Weighted cluster bounds for the ionic t–V model on the kagome strip at n = 7/10

Spinless fermions move on an infinite one-dimensional lattice with sites A, B, C, D and E in each cell. Each cell's bonds, with the far end's cell offset in brackets, are of three types:
  α (spokes): A–B, A–C, A–D, A–E
  β (edges): B–D, C–E
  γ (edges): D–B(1), E–C(1)
Coordination numbers are 4 for A, and 3 for B, C, D and E.

  H = Σ_bonds [−t T_ij + V n_i n_j] + Σ_sites ε n_i,

with T_ij = c†_i c_j + h.c. and n_i = c†_i c_i. Here t = 1 and V = −0.5; ε = −0.5 on A; ε = 0.5 on B, C, D and E. There are n = 7/10 fermions per site, or 7/2 per cell, and e is the ground-state energy per site. How well do clusters of 2 to 14 sites bound e from below?

Bounds are rounded outwards (lower ones down, upper ones up), and levels are rounded down unless marked “about”; a tiny safety margin can shift even round values. Gaps come from the printed numbers.

Single bonds. Sharing each site's terms equally among its bonds writes H − μ Σ n_i, with μ = 1.8, as a sum of two-site operators h.
  α, 4 per cell (1 = A, 2 = B): h = −T_12 − 0.5 n_1 n_2 − 0.575 n_1 − (13/30) n_2. With N = 0 to 2 fermions the lowest levels are 0, −1.5067 and −181/120.
  β, 2 per cell (1 = B, 2 = D): h = −T_12 − 0.5 n_1 n_2 − (13/30)(n_1 + n_2). The levels are 0, −43/30 and −41/30.
  γ, 2 per cell (1 = D, 2 = B): the same h as β.
A cell has ⟨Σ n_i⟩ = 3.5, so e ≥ [4 × (−1.5084) + 2 × (−1.4334) + 2 × (−1.4334) + 1.8 × 3.5]/5 ≥ −1.0935.

Upper bounds come from trial states. Uncorrelated sites, filled at random so as to minimize just the on-site terms, have energy −0.25625. A Hartree–Fock state with about equal densities on equivalent sites gives e ≤ −0.75366. Matrix-product states of bond dimension 16, 40 and 100 give e ≤ −0.75533, −0.75581 and −0.75586. A gap is the distance from a lower bound to −0.75586, relative to the energy −0.25625 + 0.75586 = 0.49961 gained over the uncorrelated sites.

Anderson's clusters. Averaging a ground state over the lattice's symmetries keeps its energy and gives equivalent terms equal means. The equivalent sites are B ~ C ~ D ~ E. So if a cluster operator h has the same total coefficient, for each type of term, as one cell of H − μ Σ n_i, then 5e − 3.5μ = ⟨h⟩, which is at least the lowest level λ of h over all sectors of particle number. Each bound has its own best μ, and a cluster's means refer to a mixture of the lowest states of h with the right density. Several clusters (I, II, …) may share h, and then their λ add. In equal sharing, each of them counts once for every symmetric copy that it has per cell. The table gives the lower bound on e when each total is shared equally, and when the shares are optimized. Sites are named by position, so B1 is site B of cell 1.
row | sites | shape | bonds | largest sector | equal weights | optimized | gap | seconds
(a) | A0 B0 D0; A0 D0 B1 | triangle; path | 2α 1β; 1α 1γ | 3 | −0.94007 | −0.80294 | 9.4% | <0.1
(b) | A0 B0 D0; B0 D0 B1 | triangle; path | 2α 1β; 1β 1γ | 3 | −0.93499 | −0.79705 | 8.2% | <0.1
(c) | A0 B0 D0 B1 | triangle, one dangling site | 2α 1β 1γ | 6 | −0.81240 | −0.79527 | 7.9% | <0.1
(d) | A0 B0 D0 E0 B1 | triangle, two dangling sites | 3α 1β 1γ | 10 | −0.87471 | −0.79527 | 7.9% | <0.1
(e) | D0 A1 B1 D1 B2 | triangle, two dangling sites | 2α 1β 2γ | 10 | −0.78141 | −0.78119 | 5.1% | <0.1
(f) | A0 B0 C0 D0 E0 B1 | two triangles, one dangling site | 4α 2β 1γ | 20 | −0.82664 | −0.79501 | 7.8% | <0.1
(g) | A0 B0 C0 D0 E0 B1 C1 | two triangles, two dangling sites | 4α 2β 2γ | 35 | −0.80944 | −0.79495 | 7.8% | <0.1
(h) | A0 B0 C0 D0 E0 A1 B1 C1 | two triangles, 6-ring | 6α 2β 2γ | 70 | −0.83868 | −0.79490 | 7.8% | 0.1
(i) | D0 E0 A1 B1 C1 D1 E1 B2 | two triangles, three dangling sites | 4α 2β 3γ | 70 | −0.78739 | −0.78012 | 4.9% | 0.2
(j) | A0 B0 C0 D0 E0 A1 B1 C1 D1 | three triangles, 6-ring | 7α 3β 2γ | 126 | −0.80804 | −0.78153 | 5.1% | 0.3
(k) | D0 E0 A1 B1 C1 D1 E1 B2 C2 | two triangles, four dangling sites | 4α 2β 4γ | 126 | −0.78007 | −0.77989 | 4.8% | <0.1
(l) | A0 B0 C0 D0 E0 A1 B1 C1 D1 E1 | four triangles, 6-ring | 8α 4β 2γ | 252 | −0.79062 | −0.78028 | 4.9% | 0.2
(m) | A0 B0 C0 D0 E0 A1 B1 C1 D1 E1 B2 C2 | four triangles, 6-ring, two dangling sites | 8α 4β 4γ | 924 | −0.77604 | −0.76824 | 2.5% | 0.7
(n) | A0 B0 C0 D0 E0 A1 B1 C1 D1 E1 A2 B2 C2 D2 | five triangles, two 6-rings | 11α 5β 4γ | 3432 | −0.78632 | −0.76578 | 2.0% | 12
(o) | D0 E0 A1 B1 C1 D1 E1 A2 B2 C2 D2 E2 B3 C3 | four triangles, 6-ring, four dangling sites | 8α 4β 6γ | 3432 | −0.76825 | −0.76396 | 1.6% | 2
With equal weights (d), (f), (g), (h), (i), (j), (l) and (n) each lose to some smaller cluster. At equal size, optimized (i) beats (h), (k) beats (j) and (o) beats (n) despite having fewer bonds.

Number the sites as listed, from 1. Row (a) has bonds α 12 13, β 23 in I and α 12, γ 23 in II. Its optimized weights, at μ = 1.01, round to
  h on I = −3.86(T_12 + T_13)/2 − 2 T_23 − (n_1 n_2 + n_1 n_3)/2 − n_2 n_3 − 1.98 n_1 − (n_2 + n_3)/2.
  h on II = −0.14 T_12 − 2 T_23 − n_1 n_2 − n_2 n_3 + 0.47 n_1 − 0.11 n_2 − 0.93 n_3.
With 0, 1, 2, … fermions the lowest levels are about 0.00, −4.982, −4.980, −4.980 on I; 0.00, −2.564, −2.570, −2.570 on II. The proved minima give e ≥ [−4.98179 − 2.57001 + 1.01 × 3.5]/5 = −0.80336. A separate certificate, not shown, has less rounded coefficients, and its own minima over all particle numbers give −0.80294.

Row (c) has bonds α 12 13, β 23, γ 34. Its optimized weights, at μ = 0.85, round to
  h = −1.98 T_12 − 2.02 T_13 − 2 T_23 − 2 T_34 − 0.73 n_1 n_2 − 1.27 n_1 n_3 − n_2 n_3 − n_3 n_4 − 1.35 n_1 − 0.1 n_2 − 0.56 n_3 − 0.74 n_4.
The levels are about 0.00, −5.04, −6.949, −6.952, −6.75. The proved minimum gives e ≥ [−6.95179 + 0.85 × 3.5]/5 ≥ −0.79536. A separate certificate with less rounded coefficients gives −0.79527.

Row (e) has bonds α 23 24, β 34, γ 13 45. Its optimized weights, at μ = 0.81, round to
  h = −4(T_23 + T_24)/2 − 2 T_34 − 2(T_13 + T_45)/2 − 2(n_2 n_3 + n_2 n_4)/2 − n_3 n_4 − (n_1 n_3 + n_4 n_5)/2 − 1.31 n_2 − 0.55(n_1 + n_5)/2 − 0.69(n_3 + n_4)/2.
The levels are about 0.00, −4.83, −5.83, −6.741, −6.741, −6.55. The proved minimum gives e ≥ [−6.74129 + 0.81 × 3.5]/5 ≥ −0.78126. A separate certificate with less rounded coefficients gives −0.78119.

Row (k) has bonds α 34 35 36 37, β 46 57, γ 14 25 68 79. In its certificate, at μ = 0.8, h is the sum over rows of the coefficient times the average of the operators.
operators | equal share | mean at equal shares (uncertified) | optimized coefficient, rounded
n_i on B, C, D and E, total −1.2:
  n_1, n_2, n_8, n_9 | 1/2 | 0.67 | −0.53
  n_4, n_5, n_6, n_7 | 1/2 | 0.65 | −0.67
The terms that leave no choice add −4(T_34 + T_35 + T_36 + T_37)/4 − 2(T_46 + T_57)/2 − 2(T_14 + T_25 + T_68 + T_79)/4 − 2(n_3 n_4 + n_3 n_5 + n_3 n_6 + n_3 n_7)/4 − (n_4 n_6 + n_5 n_7)/2 − (n_1 n_4 + n_2 n_5 + n_6 n_8 + n_7 n_9)/4 − 1.3 n_3.
The levels are about 0.00, −3.27, −4.88, −5.41, −5.94, −6.51, −6.699, −6.701, −6.60, −6.50. The proved minimum gives e ≥ [−6.70062 + 0.8 × 3.5]/5 ≥ −0.78013. A separate certificate with less rounded coefficients gives −0.77989.

The gap 0.02403 of (k) splits among the terms of H by the difference of their uncertified means:
term | coefficient per site | mean in the bound | in the best trial state | part of the gap
T_ij on α bonds | −0.8 | 0.1830 | 0.2212 | −0.0306
T_ij on β bonds | −0.4 | 0.4331 | 0.3371 | 0.0384
T_ij on γ bonds | −0.4 | 0.6644 | 0.6289 | 0.0142
n_i n_j on α bonds | −0.4 | 0.5670 | 0.5516 | 0.0062
n_i n_j on β bonds | −0.2 | 0.3999 | 0.4241 | −0.0048
n_i n_j on γ bonds | −0.2 | 0.3239 | 0.3439 | −0.0040
n_i on A | −0.1 | 0.8648 | 0.8413 | 0.0024
n_i on B, C, D and E | 0.4 | 0.6588 | 0.6647 | 0.0024
These approximate parts add up to 0.0242.

Result: −0.76396 ≤ e ≤ −0.75586, a gap of 1.6%. The lower bound comes from row (o), by a separate certificate that is not shown.